Ground-state bootstrap of a double well coupled to two harmonic modes

On the whole of ℝ³, with ħ = 1, H = ½(p_x² + p_y² + p_z²) + V and
  V = 0.25(x² − 1)² + x + 2(y − x²)² + z² + 0.25x²z².
Bound the ground energy E₀ on both sides.

Bounds, including derived ones, are rounded outwards (lower ones down, upper ones up). Widths, growth factors and percentages come from the printed numbers, and keep two significant digits.

Expanded, V = 2.25x⁴ + 0.25x²z² − 4x²y − 0.5x² + 2y² + z² + x + 0.25. The ground state is invariant under z → −z. The partial derivatives of V are
  V_x = 9x³ + 0.5xz² − 8xy − x + 1
  V_y = −4x² + 4y
  V_z = 0.5x²z + 2z
Stationarity, ⟨[H, O]⟩ = 0, gives
  O = xp_x: ⟨p_x²⟩ = 9⟨x⁴⟩ + 0.5⟨x²z²⟩ − 8⟨x²y⟩ − ⟨x²⟩ + ⟨x⟩
  O = yp_y: ⟨p_y²⟩ = −4⟨x²y⟩ + 4⟨y²⟩
  O = zp_z: ⟨p_z²⟩ = 0.5⟨x²z²⟩ + 2⟨z²⟩
  O = p_x: 9⟨x³⟩ + 0.5⟨xz²⟩ − 8⟨xy⟩ − ⟨x⟩ + 1 = 0
  O = p_y: −4⟨x²⟩ + 4⟨y⟩ = 0
So E₀ = ⟨ε⟩, with ε = 6.75x⁴ + 0.75x²z² − 10x²y − x² + 4y² + 2z² + 1.5x + 0.25.

Every state has ⟨O†O⟩ ≥ 0, and the ground state also has ⟨O†[H, O]⟩ ≥ 0, as O cannot lower its energy. For O = ∂_x + W, with a polynomial W, these are ⟨P⟩ ≥ 0 and ⟨N⟩ ≥ 0, where
  P = xV_x + W² − W_x, N = ½V_xx − 2WV_x + 0.5|∇W|², and likewise in the other variables.

From below:
  O = ∂_x + 0.5 + 0.3x + 0.6y − x²: P₁ = 10x⁴ + 0.5x²z² − 0.6x³ − 9.2x²y − 1.91x² + 0.36xy + 0.36y² + 3.3x + 0.6y − 0.05
  O = ∂_y − 0.1 − 0.1x + 1.9y − 1.8x²: P₂ = 3.24x⁴ + 0.36x³ − 10.84x²y + 0.37x² − 0.38xy + 7.61y² + 0.02x − 0.38y − 1.89
  O = ∂_z + 1.4z − 0.1xz: P₃ = 0.51x²z² − 0.28xz² + 3.96z² + 0.1x − 1.4
  ε − 0.5P₁ − 0.5P₂ − 0.5P₃ = 0.13x⁴ + 0.245x²z² + 0.12x³ + 0.02x²y + 0.14xz² − 0.23x² + 0.01xy + 0.015y² + 0.02z² − 0.21x − 0.11y + 1.92
This equals 1.57 + 0.02(3.5xz + z)² + vᵀGv, where the positive pivots of G's Gaussian elimination show that it is a sum of squares:
  v = (y, x², x, 1), G = [0.015, 0.01, 0.005, −0.055; 0.01, 0.13, 0.06, −0.15; 0.005, 0.06, 0.07, −0.105; −0.055, −0.15, −0.105, 0.35], pivots ≈ 0.015, 0.12, 0.042, 0.016
Hence E₀ ≥ 1.57.

Give weight 1 to x and z and weight 2 to y and each momentum. Both conditions, for all O up to a total weight, and stationarity, for products of two such O, form a semidefinite program in the moments. Its least and greatest ⟨H⟩ bound E₀, and its duals are checked exactly. The width between the bounds is relative to the zero-point energy, E₀ − min V ≈ 3.43.

constraints | free moments | lower | upper | width | seconds
⟨V⟩ with position moments only | 13 | −1.1823 | none | — | 0.05
weight 2, without ⟨O†[H, O]⟩ ≥ 0 | 11 | 1.73 | none | — | 0.06
weight 2 (10 operators) | 14 | 1.73 | 4.01 | 0.66 | 0.1
weight 3 (22 operators) | 39 | 2.229 | 2.338 | 0.032 | 0.3
weight 4 (49 operators) | 78 | 2.24390 | 2.24502 | 3.3×10⁻⁴ | 2
weight 5 (91 operators) | 163 | 2.244076 | 2.244110 | 9.9×10⁻⁶ | 21
weight 6 (168 operators) | 268 | 2.24409460 | 2.24409470 | 2.9×10⁻⁸ | 200

Trial states give E₀ ≤ 2.45 (Hartree product) and E₀ ≤ 2.24409470 (24 oscillator states a variable). The bootstrap's upper bound passes the first at weight 3.

With constraints left out at weight 4, each bound's distance from the opposite end of the best interval, [2.24409460, 2.24409470], grows by the factor in brackets:

restriction | lower | upper
no O above weight 2 mixes variables | 2.207 (×190) | 2.38 (×150)
⟨O†[H, O]⟩ ≥ 0 only to weight 3, stationarity kept | 2.2366 (×38) | 2.331 (×94)
⟨O†O⟩ only to weight 3 | 2.2384 (×29) | 2.2500 (×6.4)
no O of weight 4 acts on y | 2.2417 (×12) | 2.276 (×34)
no O of weight 4 acts on z | 2.24364 (×2.3) | 2.2492 (×5.5)

The same constraints bound other means. The further columns are uncertified.

mean of | certified at weight 4 | a loose optimum at weight 2, without ⟨O†[H, O]⟩ ≥ 0 | Hartree product state
x | [−0.5241, −0.5218] | −0.18 | −0.34
y | [0.5760, 0.5781] | 1.13 | 0.37
x² | [0.5760, 0.5781] | 1.13 | 0.37
y² | [0.7321, 0.7339] | 1.63 | 0.39
z² | [0.33156, 0.33165] | 0.35 | 0.34
xy | [−0.4532, −0.4518] | −0.52 | −0.13
y²z² | [0.23395, 0.23448] | not fixed | 0.13
x²z² | [0.18346, 0.18413] | 0.011 | 0.13
x⁴ | [0.7186, 0.7210] | 1.41 | 0.32

The variance of z is at least 0.331, so the dipole sum rule makes its polarizability at least 4 × 0.331² ≥ 0.438. A Gaussian with variances 0.22, 0.25 and 0.34, centred at (−0.28, 0.31, 0), gives E₀ ≤ 2.518, above the best upper bound by 8.0% of the zero-point energy. The harmonic approximation min V + ½Σω, with min V ≈ −1.182 and ω ≈ 0.69, 1.70, 5.99, gives 3.008, which is provably too high.